Extinction rate of a population with one-way infection and triplet annihilation

Each site of an infinite chain is empty (0) or holds a particle (1). Strings of adjacent sites change as follows:
1 → 0 at rate 1
10 → 11 at rate 0.75
111 → 000 at rate 0.75
Bound the gap α above the empty state: the supremum of the rates at which the mean particle number decays exponentially from every finite start.

Bounds are rounded outwards (lower ones down, upper ones up). Percentages come from the printed bounds.

Let [w] count the occurrences of a pattern w, with * for any site, and let a prime denote the expected rate of change. Empty sites can be eliminated, as in [10] = [1] − [11]. Then
[1]′ = −0.25[1] − 0.75[11] − 2.25[111]
[11]′ = 0.75[1] − 2.75[11] + 0.75[1*1] − 2.25[111] − 1.5[1111]
[1*1]′ = 0.75[11] − 2[1*1] − 1.5[111] + 0.75[1**1] − 0.75[11*1] − 1.5[1111] − 0.75[1*111] − 0.75[111*1]
[111]′ = 0.75[11] + 0.75[1*1] − 5.25[111] + 0.75[1*11] − 2.25[1111] − 1.5[11111]

Lower bounds. These equations need not close. It is enough to find a combination F, at least a multiple of the particle number, with F′ ≤ −γF in every finite configuration; then α ≥ γ.
- F = [1] has F′ = −0.25[1] − 0.75[11] − 2.25[111]. On the configurations 1, 11, 101, 111, 1001, 1011, 1101, 1111, −F′/F is 0.25, 0.63, 0.25, 1.50, 0.25, 0.50, 0.50, 1.94. In general −F′ − 0.25F = 0.75[11] + 2.25[111] ≥ 0, so α ≥ 0.25.
- F = 3[1] − [11] = 2[1] + [01] has F′ = −1.5[1] + 0.5[11] − 0.75[1*1] − 4.5[111] + 1.5[1111]. On the configurations 1, 11, 101, 111, 1001, 1011, 1101, 1111, −F′/F is 0.50, 0.50, 0.63, 1.25, 0.50, 0.59, 0.59, 1.50. In general −F′ − 0.5F = 0.75[101] + 3.75[111] + 1.5[0111] ≥ 0, so α ≥ 0.5.
- F = 50[1] − 20[11] − 10[1*1] + [111] = 21[1] + 19[01] + 10[001] + 9[011] has F′ = −27.5[1] + 10.75[11] + 5.75[1*1] − 57.75[111] − 7.5[1**1] + 0.75[1*11] + 7.5[11*1] + 42.75[1111] + 7.5[1*111] + 7.5[111*1] − 1.5[11111]. On the configurations 1, 11, 101, 111, 1001, 1011, 1101, 1111, −F′/F is 0.55, 0.55, 0.55, 1.12, 0.63, 0.61, 0.55, 1.13. In general −F′ − 0.54F = 0.15[1] + 0.26[11] + 0.49[011] + 0.35[0010] + 42[0111] + 7.5[1001] + 6.4[1011] + 7.5[00111] + 13.5[01111] + 7.5[11100] ≥ 0, so α ≥ 0.54.

Upper bounds. Ending the process once its particles span more than 3 sites only speeds the decay. The shapes 1, 11, 101, 111 then have the generator G = [[−1.75,0.75,0,0], [2,−2.75,0,0.75], [2,0,−3.5,0.75], [0,2,1,−4.5]]. The vector f = (37, 50, 36, 36) has −Gf = (27.25, 36.5, 25, 26) ≤ 0.737f, so α ≤ 0.737. Widths 2, 4, 6, 9, 12 with f optimized give 0.928, 0.666, 0.6339, 0.62851, 0.628187 (the last in 4 s).

An F with F′ ≥ −γF likewise gives α ≤ γ. Linear programs over the patterns up to each length, verified in integers, give:
length | α ≥ | α ≤ | seconds
1 | 0.250 | 3.25 | 0.2
2 | 0.500 | 1.17 | 0.2
3 | 0.551 | 0.864 | 0.3
4 | 0.6205 | 0.686 | 0.3
5 | 0.6271 | 0.649 | 0.4
6 | 0.62799 | 0.6351 | 0.7
8 | 0.628150 | 0.62912 | 12

So 0.628150 ≤ α ≤ 0.628187, a width of 0.0059% of the upper bound. Counts of single sites reach 40% of the upper bound.